Closing an energy window from both sides: 6 electrons in 6 orbitals of methylenecyclobutane with its C1–C2 bond stretched to 2.90 Å

Methylenecyclobutane (C₅H₈, SMILES C=C1CCC1, with its heavy atoms numbered from the left), with its C1–C2 bond stretched from 1.32 to 2.90 Å. Its heavy atoms lie in the yz plane. Bond lengths in Å: C1–H7 1.08. We keep 6 electrons in 6 localized RHF/6-31G* orbitals, and freeze the other 32. Filled in the mean field: 1 = σ(C1–H7), 2 = sp(C2), 3 = px(C1). Empty: 4 = px(C2), 5 = pz(C1), 6 = σ*(C1–H7).

H = Σ h_pq E_pq + ½ Σ (pq|rs)(E_pq E_rs − δ_qr E_ps), where E_pq = a_p†a_q + b_p†b_q, and a and b annihilate up and down electrons. Our bounds are for this finite model, defined by these rounded integrals, with h_pq = h_qp, (pq|rs) = (qp|rs) = (rs|pq) and all others zero. Repulsion integrals under 3 were replaced by their mean field. All energies are in millihartree.
h11 = −2663, h22 = −1922, h33 = −2136, h44 = −1484, h55 = −2241, h66 = −1733, h12 = −7, h15 = −8, h16 = −236, h25 = −122, h26 = −20, h34 = 41, h56 = −107
(11|11) = 687, (11|22) = 202, (11|33) = 475, (11|44) = 161, (11|55) = 482, (11|66) = 639, (22|22) = 616, (22|33) = 223, (22|44) = 525, (22|55) = 287, (22|66) = 196, (33|33) = 536, (33|44) = 177, (33|55) = 504, (33|66) = 452, (44|44) = 603, (44|55) = 223, (44|66) = 157, (55|55) = 609, (55|66) = 465, (66|66) = 648
(13|13) = 50, (15|15) = 48, (16|16) = 154, (24|24) = 71, (25|25) = 39, (34|34) = 3, (35|35) = 31, (36|36) = 27, (45|45) = 4, (56|56) = 31
(11|12) = −10, (11|15) = −27, (11|16) = 17, (11|25) = 55, (11|26) = 16, (11|34) = −24, (22|12) = 5, (22|15) = 22, (22|16) = 25, (22|25) = −86, (22|26) = −14, (22|34) = 18, (22|56) = 10, (33|16) = 100, (33|25) = 57, (33|26) = 5, (33|34) = −27, (33|56) = −11, (44|15) = 14, (44|16) = 16, (44|25) = −83, (44|26) = −12, (44|34) = 23, (44|56) = 7, (55|12) = 6, (55|15) = 18, (55|16) = 115, (55|25) = 65, (55|26) = 4, (55|34) = −21, (55|56) = −4, (66|12) = −10, (66|15) = −21, (66|16) = −20, (66|25) = 52, (66|26) = 17, (66|34) = −22
(12|15) = 9, (12|16) = 8, (12|56) = 5, (13|14) = −4, (13|23) = 4, (13|24) = 3, (13|35) = 9, (13|36) = 32, (13|46) = −3, (14|36) = −3, (15|16) = 15, (15|25) = 3, (15|26) = 3, (15|56) = 31, (16|25) = 16, (16|26) = −5, (16|34) = −7, (16|56) = −3, (23|24) = 6, (23|35) = 7, (24|45) = −16, (25|26) = 4, (25|34) = −9, (26|56) = 5, (35|36) = 6

We want a narrow window on the energy E of the lowest singlet. Is the lower bound or the trial state more at fault? The variational 2-RDM (two-electron reduced density matrix) lower bound, or bootstrap, is a semidefinite program. Its unknowns are the one- and two-body moments (expectation values), and it minimizes ⟨H⟩ under conditions that the true state meets. The moments that it finds, the minimizer, need not be those of any state. They can be taken real, and averaged over spin rotations and the changes of orbitals' signs that leave H unchanged. We start with the sum rules ⟨N⟩ = 6, ⟨E_pq N⟩ = 6⟨E_pq⟩ and ⟨S²⟩ = 0, and with ⟨O†O⟩ ≥ 0 for every O that removes two electrons (the P condition), adds two (Q) or moves one (G). At each step we try further conditions, going on to larger ones, up to a limit, if none gains much. We shortlist them by their results, and from that list keep the cheapest that gains at least nine tenths as much as the best. We then try some larger trial states, and take the smallest that would gain more than that condition did. As if full CI were out of reach, we allow at most 148 coefficients.

For orbital 1, say, α1 = a1†a1, β1 = b1†b1, α1′ = 1 − α1, n1 = E11, m1 = 2 − n1, q1 = n1 − 1, S1 is its spin, and z1, s1 and d1 project on zero, single and double occupation. A configuration lists the number of electrons in each orbital. The upper bound comes from a cheap configuration-interaction (CI) trial state, here CI in the configurations 211110, 221100, 222000, 211101, 011112 and 212010, at −8164.419. Its main configurations, with their weights rounded down, are 211110 68.3%, 221100 22.7%, 222000 4.5%, 211101 2.9%, 212010 0.96%, 011112 0.42%. We start from the minimizer's likeliest configuration, and add others, now and later, in order of their gains in perturbation theory. Numbers are computed in floating point unless they are called proved. Proved bounds are rounded outwards. Unproved energies and gains can be off by 1 in their last digit, as we round them so that they add up. Working uses the printed numbers, an expectation value given without working uses the unrounded moments, and a 0 may be a small number rounded.

Step 1. P, Q and G give −8196.477, which leaves a gap of 32.058. We show a few of the moments, rounded, in units of 10⁻⁴. We mostly pick ones that differ a lot from the trial state's, or that a test below depends on.
moment | meaning | trial state | minimizer
m2 | holes in sp(C2) | 7268 | 5632
n4 | electrons in px(C2) | 9446 | 7523
q3 | excess electrons in px(C1) | 554 | 1034
s3 | px(C1) singly occupied | 9446 | 7768
z2 | sp(C2) empty | 0 | 211
q3n4 | excess electrons in px(C1) times electrons in px(C2) | 0 | −1255
E61 | an electron from σ(C1–H7) to σ*(C1–H7) | 0 | −129
Against the trial state, the minimizer changes the terms of H that move no electrons by +3.69. Among the others, it saves most on moving an electron from σ(C1–H7) to σ*(C1–H7) (−13.58), then a pair from σ(C1–H7) to σ*(C1–H7) (−13.03), then a pair from sp(C2) to px(C2) (−5.65).

Erdahl's T1 condition is ⟨O†O + OO†⟩ ≥ 0 for any sum O of products of three annihilators. The three-body terms cancel. T2 is like T1, but for products of a creator followed by two annihilators. The negative eigenvalues of the whole T1 matrix, over spin orbitals, add up to −6054 in those units, with most weight on products of the orbitals 255 (11%), 234 (9%), 334 (8%) and 355 (7%). Those of T2 add up to −25927, led by 5†34 (6%), 3†25 (5%), 5†24 (5%) and 2†25 (3%).

To find the numbered tests, we scan thousands of simple inequalities at the minimizer, and pick a few that it breaks, favouring short ones with a large estimated gain.

(1) The spin of px(C2) can couple to sp(C2) only while that holds one electron, and S2·S4 is −¾ in a singlet and ¼ in a triplet. So S2·S4 ≤ ¼ s2.
⟨¼ s2 − S2·S4⟩ = ¼(5209) − 1343 ≈ −41, which is impossible. The trial state gives 33.

(2) X = q3 + n4, the electrons in px(C1) and px(C2) less 1, takes integer values, so X² ≥ X.
⟨X⟩ = ⟨q3 + n4⟩ = 1034 + 7523 = 8557
⟨X²⟩ = ⟨1 + n4 − s3 + 2 d4 + 2 q3n4⟩ = 10000 + 7523 − 7768 + 2(67) + 2(−1255) = 7379
⟨½X(X − 1)⟩ = ½(7379) − ½(8557) = −589, which is impossible. The trial state gives 0.

T2′ extends T2 by letting each of its two squares add its own single annihilators, on any of the same orbitals, to O. Braces limit O to some orbitals. Three sets in braces give the orbitals for each of O's three factors. Doublet or quartet limits O to that spin. We can ask that a few orbitals have a positive reduced density matrix, with only the electron numbers and spins that the other orbitals can complete. Its higher moments are new unknowns, shared with any other condition on those orbitals.
A condition's cost is its number of Lagrange multipliers: one for an equation or inequality, and r(r + 1)/2 for each spin block with r rows, which makes 2034 for P, Q and G. Its least eigenvalue is that of its matrix at the current minimizer, in the moments' units, with a row for each distinct product of operators. Its gain is the rise in the bound when we add it and solve again. A density matrix has a row for each allowed state. Higher moments are chosen to make the least eigenvalue as large as possible, even where kept conditions share them.
To search for good orbitals for a type of condition, we estimate the gains of many choices, solve with up to three of the most promising, and list the best. Other candidates may just take the orbitals of a numbered test. In all we solve with 13 conditions, and list 8.
condition | cost | least eigenvalue | gain
(2) alone | 1 | – | 1.313
density matrix of {2,4} | 15 | −20 | 0.351
(2) for every choice of orbitals | 15 | – | 1.313
(1) for every choice of orbitals | 30 | – | 0.262
quartet T1 | 210 | −62 | 0.958
T1 on {2,3,4,5} | 220 | −475 | 3.183
T2′ on {3,4}†{2,5}{3,4} | 336 | −387 | 2.865
T2 on {2,3,5}†{2,4}{2,3,4} | 345 | −326 | 2.253
We keep T1 on {2,3,4,5}, and the gap falls to 28.875.

We can also lower the upper bound. The trial state has 9 coefficients, one for each spin-adapted configuration, and we try some with more.
trial state | coefficients | fall in energy
the same CI with 201120, 111111, 021102 and 121101 added | 18 | 12.053
CI with no singly occupied orbital (DOCI) | 20 | −25.290
the same CI with 201120, 111111, 021102, 121101, 111120, 121110, 022002 and 212001 added | 24 | 15.893
CI with at most two singly occupied orbitals | 110 | −12.275
We move to the same CI with 201120, 111111, 021102 and 121101 added, at −8176.472, and the gap falls to 16.822.

Step 2.
moment | meaning | trial state | minimizer
m2 | holes in sp(C2) | 7270 | 6062
n4 | electrons in px(C2) | 9584 | 7975
s3 | px(C1) singly occupied | 9584 | 8029
z1 | σ(C1–H7) empty | 67 | 131
E52E43 | electrons from sp(C2) to pz(C1) and from px(C1) to px(C2) | 2488 | 5875

The negative eigenvalues of T1 add up to −2602, led by 136 (14%), 245 (8%), 126 (8%) and 146 (7%). Those of T2 add up to −11477, led by 5†16 (3%), 1†13 (3%), 6†36 (3%) and 5†24 (3%).

(3) X = n5 − m2, the electrons in sp(C2) and pz(C1) less 2, takes integer values, so X² ≥ X.
⟨X⟩ = ⟨n5 − m2⟩ = 7329 − 6062 = 1267
⟨X²⟩ = ⟨m2 + n5 + 2 z2 + 2 d5 − 2 m2n5⟩ = 6062 + 7329 + 2(107) + 2(734) − 2(7238) = 597
⟨½X(X − 1)⟩ = ½(597) − ½(1267) = −335, which is impossible. The trial state gives 263.

(4) This tests the amplitude for moving an electron from σ(C1–H7) to pz(C1) with the T2 operators u = b1†a1a6, v = b1†a5a6 and w = b3†a1a3, writing (u,v) for ⟨u†v + vu†⟩.
(u,u) = ⟨α1β1′α6 + α1′β1α6′⟩ = ⟨α1′ − α1′β1′ − α1′α6 + β1′α6⟩ = 165 − 131 − 131 + 134 = 37
(v,v) = ⟨β1′α5α6 + β1α5′α6′⟩ = ⟨1 − β1′ − α5 − α6 + β1′α5 + β1′α6 + α5α6⟩ = 10000 − 165 − 3665 − 284 + 77 + 134 + 53 = 6150
(w,w) = ⟨α1α3β3′ + α1′α3′β3⟩ = ⟨α3 − α1′α3 + α1′β3 − α3β3⟩ = 5259 − 93 + 99 − 1245 = 4020
(u,v) = ⟨−a5†a1 + a5†a1β1′ + a5†a1α6⟩ = −(−403) + 9 + 6 = 418
(u,w) = ⟨−a6†b3†b1a3⟩ = 347
(v,w) = 0
For O = 14u − v − w, (O,O) = 196(37) + 6150 + 4020 − 28(418) − 28(347) + 2(0) = −3998, which is impossible. The trial state gives 9438.

We solve with 14 conditions, and list 8.
condition | cost | least eigenvalue | gain
density matrix of {2,5} | 15 | −42 | 0.466
(3) for every choice of orbitals | 15 | – | 0.466
density matrix of {1,5,6} | 105 | −4.9 | 1.625
T2 on {1,3}†{1,5}{3,6} | 172 | −22 | 0.346
quartet T1 | 210 | −53 | 0.947
T1 on {1,3,5,6} | 220 | −51 | 1.810
T2′ on {3,4}†{2,5}{3,4} | 336 | −109 | 0.722
quartet T2 on {1,2,3,4,5,6}†{1,5,6}{3,5,6} | 666 | −46 | 2.311
We keep quartet T2 on {1,2,3,4,5,6}†{1,5,6}{3,5,6}, and the gap falls to 14.511.

trial state | coefficients | fall in energy
the same CI with 111120 and 121110 added | 22 | 2.900
the same CI with 111120, 121110, 022002 and 212001 added | 24 | 3.840
CI with a fixed number of electrons in each group of orbitals (2 in {1,6}, 2 in {2,5}, 2 in {3,4}) | 37 | −13.997
CISD (up to two electrons moved from 211110) | 119 | 2.774
We move to the same CI with 111120 and 121110 added, at −8179.372, and the gap falls to 11.611.

Step 3.
moment | meaning | trial state | minimizer
n4 | electrons in px(C2) | 9613 | 7966
s3 | px(C1) singly occupied | 9613 | 8015
n4n6 | electrons in px(C2) times electrons in σ*(C1–H7) | 472 | 590
q3n4 | excess electrons in px(C1) times electrons in px(C2) | 0 | −1227
E52E43 | electrons from sp(C2) to pz(C1) and from px(C1) to px(C2) | 2376 | 5964
Against the trial state, the minimizer changes the terms of H that move no electrons by −6.16. Among the others, it saves most on moving two electrons from sp(C2) and px(C1) to px(C2) and pz(C1) (−6.46), then an electron from σ(C1–H7) to σ*(C1–H7) (−3.63), then a pair from sp(C2) to px(C2) (−3.54).

The negative eigenvalues of T1 add up to −2607, led by 136 (9%), 146 (8%), 256 (6%) and 245 (6%). Those of T2 add up to −10147, led by 5†24 (3%), 5†34 (3%), 2†25 (3%) and 2†16 (3%).

(5) This tests the amplitude for moving an electron from pz(C1) to σ*(C1–H7) with the T2 operators u = b6†a4b4, v = b5†a4b4 and w = b6†a2b2.
(u,u) = ⟨α4β4β6′ + α4′β4′β6⟩ = ⟨β6 + α4β4 − α4β6 − β4β6⟩ = 14
(v,v) = ⟨α4β4β5′ + α4′β4′β5⟩ = ⟨β5 + α4β4 − α4β5 − β4β5⟩ = 202
(w,w) = ⟨α2β2β6′ + α2′β2′β6⟩ = ⟨1 − α2′ − β2′ − β6 + α2′β2′ + α2′β6 + β2′β6⟩ = 4037
(u,v) = ⟨b6†b5 − b6†b5α4 − b6†b5β4⟩ = 72
(u,w) = ⟨a4†b4†b2a2⟩ = −249
(v,w) = 0
For O = 15u − 5v + w, (O,O) = 225(14) + 25(202) + 4037 − 150(72) + 30(−249) − 10(0) = −6033, which is impossible. The trial state gives 3803.

(6) X = α3 + β3 + α4 + β4 − β6 − 1 takes integer values, so X(X − 1) ≥ 0.
⟨½X(X − 1)⟩ = ⟨1 − α3 − β3 − α4 − β4 + 2 β6 + α3β3 + α3α4 + β3α4 + α3β4 + β3β4 − α3β6 − β3β6 + α4β4 − α4β6 − β4β6⟩ = 10000 − 5290 − 5290 − 3983 − 3983 + 2(271) + 1283 + 117 + 3253 + 3253 + 117 − 128 − 149 + 38 − 185 − 110 = −515, which is impossible. The trial state gives 0.

We solve with 10 conditions, and list 8.
condition | cost | least eigenvalue | gain
(6) alone | 1 | – | 0.795
density matrix of {3,4,6} | 105 | −16 | 0.832
quartet T1 | 210 | −53 | 0.533
T1 on {1,3,5,6} | 220 | −24 | 0.885
T2 on {2,3,5,6}†{2}{2,3,4} | 246 | −72 | 0.276
T2′ on {3}†{2,5}{3,4,6} | 274 | −47 | 0.132
quartet T2 on {2,3,5,6}†{2,4,5,6}{3,4,5,6} | 820 | −74 | 0.593
density matrix of {2,4,5,6} | 860 | −11 | 2.489
We keep the density matrix of {2,4,5,6}, and the gap falls to 9.122.

trial state | coefficients | fall in energy
the same CI with 212001 and 022002 added | 24 | 0.940
the same CI with 212001, 022002, 220200, 201111, 202020, 200220, 111102 and 012012 added | 32 | 2.596
multireference CISD (up to two electrons moved from 211110 or 221100) | 128 | 3.259
multireference CISD (up to two electrons moved from 211110, 221100 or 222000) | 133 | 4.152
We move to the same CI with 212001, 022002, 220200, 201111, 202020, 200220, 111102 and 012012 added, at −8181.968, and the gap falls to 6.526.

Step 4.
moment | meaning | trial state | minimizer
n4 | electrons in px(C2) | 9435 | 8663
q3 | excess electrons in px(C1) | 565 | 1018
s3 | px(C1) singly occupied | 9423 | 8683
E61 | an electron from σ(C1–H7) to σ*(C1–H7) | −114 | −116
E52E43 | electrons from sp(C2) to pz(C1) and from px(C1) to px(C2) | 3107 | 5169

The negative eigenvalues of T1 add up to −1254, led by 156 (12%), 136 (11%), 126 (10%) and 245 (7%). Those of T2 add up to −4415, led by 3†16 (4%), 5†16 (4%), 3†25 (3%) and 4†16 (3%).

We solve with 16 conditions, and list 8.
condition | cost | least eigenvalue | gain
density matrix of {1,5,6} | 105 | −1.5 | 0.760
T1 on {1,2,5,6} | 220 | −41 | 0.894
T1 on {1,3,5,6} | 220 | −30 | 0.762
density matrix of {1,3,5,6} | 860 | −1.2 | 2.348
quartet T2 on {1,3,5,6}†{1,5,6}{2,3,4,5,6} | 1176 | −13 | 0.170
T2′ on {2,3,5,6}†{1}{1,2,3,5,6} | 1217 | −16 | 0.943
all of T1 | 2695 | −67 | 2.837
quartet T2 on {2,3,4,5,6}†{1,3,4,5,6}{2,3,4,5,6} | 2850 | −47 | 0.433
We keep all of T1, and the gap falls to 3.689.

trial state | coefficients | fall in energy
the same CI with 210210 and 220020 added | 34 | 0.517
the same CI with 210210, 220020, 202200, 112011, 001122, 101121, 021120 and 011121 added | 43 | 1.207
multireference CISD (up to two electrons moved from 211110 or 221100) | 128 | 0.663
multireference CISD (up to two electrons moved from 211110, 221100 or 222000) | 133 | 1.556
The condition gained more, so the trial state stays.

Step 5.
moment | meaning | trial state | minimizer
n4 | electrons in px(C2) | 9435 | 8745
q3 | excess electrons in px(C1) | 565 | 983
s3 | px(C1) singly occupied | 9423 | 8725
E53² | a pair from px(C1) to pz(C1) | 0 | −645
E52E43 | electrons from sp(C2) to pz(C1) and from px(C1) to px(C2) | 3107 | 4898
Against the trial state, the minimizer changes the terms of H that move no electrons by −5.45. Among the others, it saves most on moving two electrons from sp(C2) and px(C1) to px(C2) and pz(C1) (−3.22), then a pair from px(C1) to pz(C1) (−2.00), then a pair from sp(C2) to px(C2) (−1.75).

The whole T1 matrix has hardly any negative part. The negative eigenvalues of T2 add up to −532, led by 5†16 (7%), 1†15 (6%), 3†35 (4%) and 4†34 (3%).

condition | cost | least eigenvalue | gain
quartet T1 | 210 | 0 | 0.000
density matrix of {1,3,5,6} | 860 | −0.27 | 0.480
density matrix of {1,2,5,6} | 860 | −0.59 | 0.574
density matrices of {1,2,5,6} and {1,3,5,6} | 1720 | −0.60 | 0.873
T2′ on {2,3,4}†{1,2,3,5}{2,3,4,5} | 3625 | −4.6 | 0.022
quartet T2 | 4095 | −6.8 | 0.019
all of T2′ | 30201 | −105 | 1.186
We keep all of T2′, and the gap falls to 2.503.

trial state | coefficients | fall in energy
the same CI with 210210 and 220020 added | 34 | 0.517
the same CI with 210210, 220020, 202200, 112011, 001122, 101121, 021120 and 011121 added | 43 | 1.207
multireference CISD (up to two electrons moved from 211110 or 221100) | 128 | 0.663
multireference CISD (up to two electrons moved from 211110, 221100 or 222000) | 133 | 1.556
We move to the same CI with 210210, 220020, 202200, 112011, 001122, 101121, 021120 and 011121 added, at −8183.175, and the gap falls to 1.296.

We stop here, as the conditions have grown too costly.

These five additions cost 34642. Leaving out each addition in turn would lose 0.000, 0.000, 0.022, 0.034 and 1.186. So quartet T2 on {1,2,3,4,5,6}†{1,5,6}{3,5,6}, for one, could now be dropped. For comparison, with the last trial state, P, Q and G would leave 3.952 with all of T1 at a cost of 2695, or 1.357 with all of T2′ at a cost of 30201.

For the conditions that we kept, the Lagrange multipliers write H as a constant plus terms with nonnegative expectation values (a sum-of-squares certificate, too long to print). Rounding them and the trial state, checking in exact arithmetic and rounding the result outwards proves −8184.472 ≤ E ≤ −8183.174.
Evaluating the certificate in the trial state shows where the remaining gap is, rounded so as to add up: 0.048 in P, 0.093 in Q, 0.258 in G, 0.032 in the density matrix of {2,4,5,6}, 0.155 in all of T1 and 0.710 in all of T2′. The other conditions have under 0.001 each. Full CI, which is affordable here, gives −8183.984, so 0.809 of the gap is the trial state's own error.